Barta and Temple with polynomials for a quadratic-plus-quartic potential in a disc

(a) A particle in the unit disc, with ψ = 0 on the boundary, has H = −∇² + V with V = 4r² + 4r⁴ (ħ²/2m = 1). E₀ is its lowest energy. Enclose E₀.
(b) As in (a), with V = 20r² + 4r⁴.

Bounds are rounded outwards (lower ones down, upper ones up), the second level without V is rounded down, and energy variances are rounded up. Gaps and percentages come from the rounded numbers as printed.

(a) The ground state has no node, so work among radial states. Here ∇²ψ = ψ″ + ψ′/r, with weight r.

If ψ > 0 inside, Barta's inequality gives E₀ ≥ inf U, where U = Hψ/ψ.

For ψ = (1 − r²)(1 − r²/3) = 1 − 4r²/3 + r⁴/3, Hψ = 16/3 − 4r²/3 − 4r⁴/3 − 4r⁶ + 4r⁸/3, and
  (3 − r²)(U − 16/3) = 52r²/3 + 8r⁴ − 4r⁶ = r⁴(8 − 4r²) + 52r²/3 ≥ 0
so E₀ ≥ 16/3 > 5.33333.

Without V the second level of this sector is j² > 30, with j the second zero of the Bessel function of order 0. As
  V = 4r² + 4r⁴ ≥ 0
H's second level is E₁ ≥ 30 = ρ. If E₁ ≥ ρ, then (H − E₀)(H − ρ) ≥ 0, so a state of mean energy η < ρ and variance σ² gives Temple's bounds η − σ²/(ρ − η) ≤ E₀ ≤ η.

For ψ = 1 − 7r²/4 + r⁴ − r⁶/4, (H − 7)ψ = r²/4 − r⁴ − 5r⁶/4 + 3r⁸ − r¹⁰. Averaging over the normalized measure, ⟨rⁿ⟩ = 2/(n + 2). Then
  ‖ψ‖² = ⟨1 − 7r²/2 + 81r⁴/16 − 4r⁶ + 15r⁸/8 − r¹⁰/2 + r¹²/16⟩ = 1 − 7/4 + 27/16 − 1 + 3/8 − 1/12 + 1/112 = 5/21
  (ψ, (H − 7)ψ) = ⟨r²/4 − 23r⁴/16 + 3r⁶/4 + 33r⁸/8 − 29r¹⁰/4 + 81r¹²/16 − 7r¹⁴/4 + r¹⁶/4⟩ = 1/8 − 23/48 + 3/16 + 33/40 − 29/24 + 81/112 − 7/32 + 1/36 = −179/10080
  ‖(H − 7)ψ‖² = ⟨r⁴/16 − r⁶/2 + 3r⁸/8 + 4r¹⁰ − 79r¹²/16 − 11r¹⁴/2 + 23r¹⁶/2 − 6r¹⁸ + r²⁰⟩ = 1/48 − 1/8 + 3/40 + 2/3 − 79/112 − 11/16 + 23/18 − 3/5 + 1/11 = 739/55440
so η = 7 + (−179/10080)/(5/21) = 16621/2400 and σ² = (739/55440)/(5/21) − (179/2400)² < 0.0505. Thus E₀ ≥ 16621/2400 − 0.0505/(30 − 16621/2400) > 6.92322.

So 6.92322 ≤ E₀ ≤ 6.92542, a gap of 0.038% of the kinetic energy (5.83). Numerically (uncertified) E₀ ≈ 6.924167. On the same scale the lower bounds 5.33333 and 6.92322 miss it by 27% and 0.016%, and the upper by 0.021%.

(b) For ψ = (1 − r²)(1 − 13r²/10 + 4r⁴/5) = 1 − 23r²/10 + 21r⁴/10 − 4r⁶/5, Hψ = 46/5 − 68r²/5 − 66r⁴/5 + 164r⁶/5 − 38r⁸/5 − 16r¹⁰/5, and
  (1 − r)(1 + r)(10 − 13r² + 8r⁴)(U − 46/5) = 378r²/5 − 1626r⁴/5 + 2008r⁶/5 − 76r⁸ − 32r¹⁰ = r²(r² − 1/2)²[(1 − r²)(140 + 32r²) + 808/5] + r²/5 + 17r⁴/5 ≥ 0
so E₀ ≥ 46/5 = 9.2.

As
  V = 20r² + 4r⁴ ≥ 0
H's second level is E₁ ≥ 30 = ρ.

For ψ = 1 − 7r²/3 + 2r⁴ − 2r⁶/3, (H − 10)ψ = −2/3 + 34r²/3 − 116r⁴/3 + 112r⁶/3 − 16r⁸/3 − 8r¹⁰/3. Averaging over the normalized measure, ⟨rⁿ⟩ = 2/(n + 2). Then
  ‖ψ‖² = ⟨1 − 14r²/3 + 85r⁴/9 − 32r⁶/3 + 64r⁸/9 − 8r¹⁰/3 + 4r¹²/9⟩ = 1 − 7/3 + 85/27 − 8/3 + 64/45 − 4/9 + 4/63 = 179/945
  (ψ, (H − 10)ψ) = ⟨−2/3 + 116r²/9 − 598r⁴/9 + 452r⁶/3 − 532r⁸/3 + 992r¹⁰/9 − 88r¹²/3 − 16r¹⁴/9 + 16r¹⁶/9⟩ = −2/3 + 58/9 − 598/27 + 113/3 − 532/15 + 496/27 − 88/21 − 2/9 + 16/81 = −43/2835
  ‖(H − 10)ψ‖² = ⟨4/9 − 136r²/9 + 180r⁴ − 8336r⁶/9 + 21136r⁸/9 − 27040r¹⁰/9 + 15712r¹²/9 − 192r¹⁴ − 512r¹⁶/3 + 256r¹⁸/9 + 64r²⁰/9⟩ = 4/9 − 68/9 + 60 − 2084/9 + 21136/45 − 13520/27 + 15712/63 − 24 − 512/27 + 128/45 + 64/99 = 2144/10395
so η = 10 + (−43/2835)/(179/945) = 5327/537 and σ² = (2144/10395)/(179/945) − (43/537)² < 1.09. Thus E₀ ≥ 5327/537 − 1.09/(30 − 5327/537) > 9.865.

So 9.865 ≤ E₀ ≤ 9.920, a gap of 0.88% of the kinetic energy (6.26). Numerically (uncertified) E₀ ≈ 9.9109. On the same scale the lower bounds 9.200 and 9.865 miss it by 11% and 0.73%, and the upper by 0.15%.